Limits on short-range order in an alloy on the body-centred tetragonal lattice

The infinite body-centred tetragonal lattice consists of the integer points (x, y, z) with all three coordinates even or all odd, with metric R² = x² + y² + 3z². A fraction θ of the sites hold solute atoms (n = 1), and the rest host atoms (n = 0). Each symmetry class of pairs has a mean P = ⟨nᵢnⱼ⟩ and a Warren–Cowley parameter α = (P − θ²)/(θ − θ²).

class | R² | example | pairs per site
1 | 4 | (0,0,0) to (2,0,0) | 2
2 | 5 | (0,0,0) to (1,1,1) | 4
3 | 8 | (0,0,0) to (2,2,0) | 2

Bound α₃ from both sides, over all arrangements with (θ, α₁, α₂) = (1/2, 0.6, 0.3), (2/5, −0.1, 0.1), (1/4, −0.3, −0.3), (1/4, 0.05, 0.5) or (1/5, 0.25, −0.25).

An inequality that holds in every state of a small cluster can be averaged over all the cluster's symmetry images. That makes it a linear constraint on the moments (θ, P₁, P₂, P₃) in any configuration, periodic or not. Below, a, b, c, … are the values on a cluster's sites, in order, and brackets give the classes of their pairs. Coexisting domains of periodic structures attain any weighted mean of their moments.

For (1/2, 0.6, 0.3), P = (1 + α)/4.
Trivially P₁ ≥ 0, so α₁ ≥ −1. Let I be solute atoms only where x − y ≡ 0 mod 4 (2-site cell, space group Cmmm), with moments (1/2, 0, 1/4, 1/2). Pure I attains it.
On the pair a (0,0,0), b (2,0,0) [in class 1], L₁ = ⟨b(1−a)⟩ = θ − P₁ ≥ 0.
P₁ = θ − L₁ ≤ 1/2, so α₁ ≤ 1. Let II be the pure host, with moments (0, 0, 0, 0). Let III be the pure solute, with moments (1, 1, 1, 1). The mixture (1/2) II + (1/2) III attains it.

Now fix α₁ = 0.6, so that P₁ = 2/5.
On the triangle a (0,0,0), b (2,0,0), c (1,1,1) [ab in class 1; ac, bc in 2], the integer N = a+b+c has ⟨N⟩ = 3θ and ⟨N²⟩ = 3θ + 2P₁ + 4P₂, so (N−1)(N−2) ≥ 0 gives L₂ = 1 − 3θ + P₁ + 2P₂ ≥ 0.
P₂ = (3θ + L₂ − 1 − P₁)/2 ≥ 1/20, so α₂ ≥ −4/5. Let IV be solute atoms only where x ≡ 0 mod 2 (2-site cell, space group P4/mmm), with moments (1/2, 1/2, 0, 1/2). The mixture (1/5) I + (4/5) IV attains it.
On the sites of L₂, (a+b−c)(a+b−c−1) ≥ 0 gives L₃ = θ + P₁ − 2P₂ ≥ 0.
P₂ = (θ + P₁ − L₃)/2 ≤ 9/20, so α₂ ≤ 4/5. The mixture (2/5) II + (1/5) I + (2/5) III attains it.

Now fix α₂ = 0.3, so that P₁ = 2/5 and P₂ = 13/40.
On (0,0,0), (2,0,0), (0,2,0) [ab, ac in 1; bc in 3], (b+c−a)(b+c−a−1) ≥ 0 gives L₄ = θ − 2P₁ + P₃ ≥ 0.
P₃ = 2P₁ + L₄ − θ ≥ 3/10, so α₃ ≥ 1/5. Let V be solute atoms only where x − z ≡ 0 mod 4 (2-site cell, space group C2/m), with moments (1/2, 1/4, 1/4, 0). The mixture (9/40) II + (2/5) V + (3/20) IV + (9/40) III attains it.
On (0,0,0), (2,2,0) [in class 3], L₅ = ⟨a(1−b)⟩ = θ − P₃ ≥ 0.
P₃ = θ − L₅ ≤ 1/2, so α₃ ≤ 1. The mixture (11/40) II + (1/5) I + (1/4) IV + (11/40) III attains it. These bounds on α₃ span 40% of a lone pair's range, −1 to 1. They rule out α₃ = 0.

For (2/5, −0.1, 0.1), P = (4 + 6α)/25, so P₁ = 17/125 and P₂ = 23/125.
On the square a (0,0,0), b (2,0,0), c (0,2,0), d (2,2,0) [ab, ac, bd, cd in 1; ad, bc in 3], N = a+b+c+d has ⟨N⟩ = 4θ and ⟨N²⟩ = 4θ + 8P₁ + 4P₃, so (N−1)(N−2) ≥ 0 gives L₆ = 1 − 4θ + 4P₁ + 2P₃ ≥ 0.
P₃ = (4θ + L₆ − 1 − 4P₁)/2 ≥ 7/250, so α₃ ≥ −11/20. Let VI be solute atoms only at (0,0,0), with periods (1,1,1), (3,−1,−1), (−1,3,−1) (4-site cell, space group C2/m), with moments (1/4, 0, 1/16, 0). Let VII be solute atoms only where x + y + z ≡ 0 mod 3 (3-site cell, space group C2/m), with moments (1/3, 0, 1/12, 1/6). Let VIII be solute atoms only where 5x − y ≡ 0, 2, 6, 20 mod 24 (12-site cell, space group Ibam), with moments (1/3, 1/12, 1/6, 0). The mixture (4/125) VI + (21/125) VII + (48/125) VIII + (52/125) V attains it.
P₃ = θ − L₅ ≤ 2/5, so α₃ ≤ 1. The mixture (63/250) II + (66/125) I + (21/125) IV + (13/250) III attains it. These bounds on α₃ span 93% of a lone pair's range, −2/3 to 1.

For (1/4, −0.3, −0.3), P = (1 + 3α)/16, so P₁ = 1/160 and P₂ = 1/160.
On a (0,0,0), b (2,0,0), c (0,2,0), d (2,2,0), e (1,1,1) [ab, ac, bd, cd in 1; ae, be, ce, de in 2; ad, bc in 3], N = a+b+c+d+e has ⟨N⟩ = 5θ and ⟨N²⟩ = 5θ + 8P₁ + 8P₂ + 4P₃, so (N−1)(N−2) ≥ 0 gives L₇ = 1 − 5θ + 4P₁ + 4P₂ + 2P₃ ≥ 0.
P₃ = (5θ + L₇ − 1 − 4P₁ − 4P₂)/2 ≥ 1/10, so α₃ ≥ 1/5. Let IX be solute atoms only where 2x + y ≡ 0 mod 5 (5-site cell, space group I4/m), with moments (1/5, 0, 0, 0). Let X be solute atoms only where 3x − y ≡ 0 mod 8 (4-site cell, space group Immm), with moments (1/4, 0, 0, 1/8). Let XI be solute atoms only where y ≡ 0 mod 3 (3-site cell, space group Immm), with moments (1/3, 1/6, 0, 0). The mixture (3/16) IX + (7/10) X + (3/40) VII + (3/80) XI attains it.
P₃ = θ − L₅ ≤ 1/4, so α₃ ≤ 1. Let XII be solute atoms only where x + y + z ≡ 0 mod 4 (4-site cell, space group I4/mmm), with moments (1/4, 0, 0, 1/4). The mixture (3/80) II + (37/40) XII + (1/40) I + (1/80) IV attains it. These bounds on α₃ span 60% of a lone pair's range, −1/3 to 1. They rule out α₃ = 0.

For (1/4, 0.05, 0.5), P = (1 + 3α)/16, so P₁ = 23/320 and P₂ = 5/32.
On the sites of L₇, N = a+b+c+d−2e has ⟨N⟩ = 2θ and ⟨N²⟩ = 8θ + 8P₁ − 16P₂ + 4P₃, so N(N−1) ≥ 0 gives L₈ = 3θ + 4P₁ − 8P₂ + 2P₃ ≥ 0.
P₃ = (8P₂ + L₈ − 3θ − 4P₁)/2 ≥ 17/160, so α₃ ≥ 7/30. Let XIII be solute atoms only where x − y ≡ 0 mod 3 (3-site cell, space group Fmmm), with moments (1/3, 0, 1/6, 1/6). Let XIV be solute atoms only where x − y ≡ 0, 2 mod 8 (4-site cell, space group Cmme), with moments (1/2, 1/4, 3/8, 1/4). The mixture (3/8) II + (21/80) XIII + (9/80) VIII + (1/4) XIV attains it.
P₃ = θ − L₅ ≤ 1/4, so α₃ ≤ 1. The mixture (363/640) II + (57/160) I + (3/320) IV + (43/640) III attains it. These bounds on α₃ span 58% of a lone pair's range, −1/3 to 1. They rule out α₃ = 0.

For (1/5, 0.25, −0.25), P = (1 + 4α)/25, so P₁ = 2/25 and P₂ = 0.
Trivially P₃ ≥ 0, so α₃ ≥ −1/4. The mixture (8/25) II + (1/5) IX + (12/25) XI attains it.
P₃ = θ − L₅ ≤ 1/5, so α₃ ≤ 1. The mixture (9/25) II + (12/25) XII + (4/25) IV attains it. These bounds on α₃ span 100% of a lone pair's range, −1/4 to 1.

The searches whose results were kept took 0.02 s, with candidate clusters and inequalities already listed.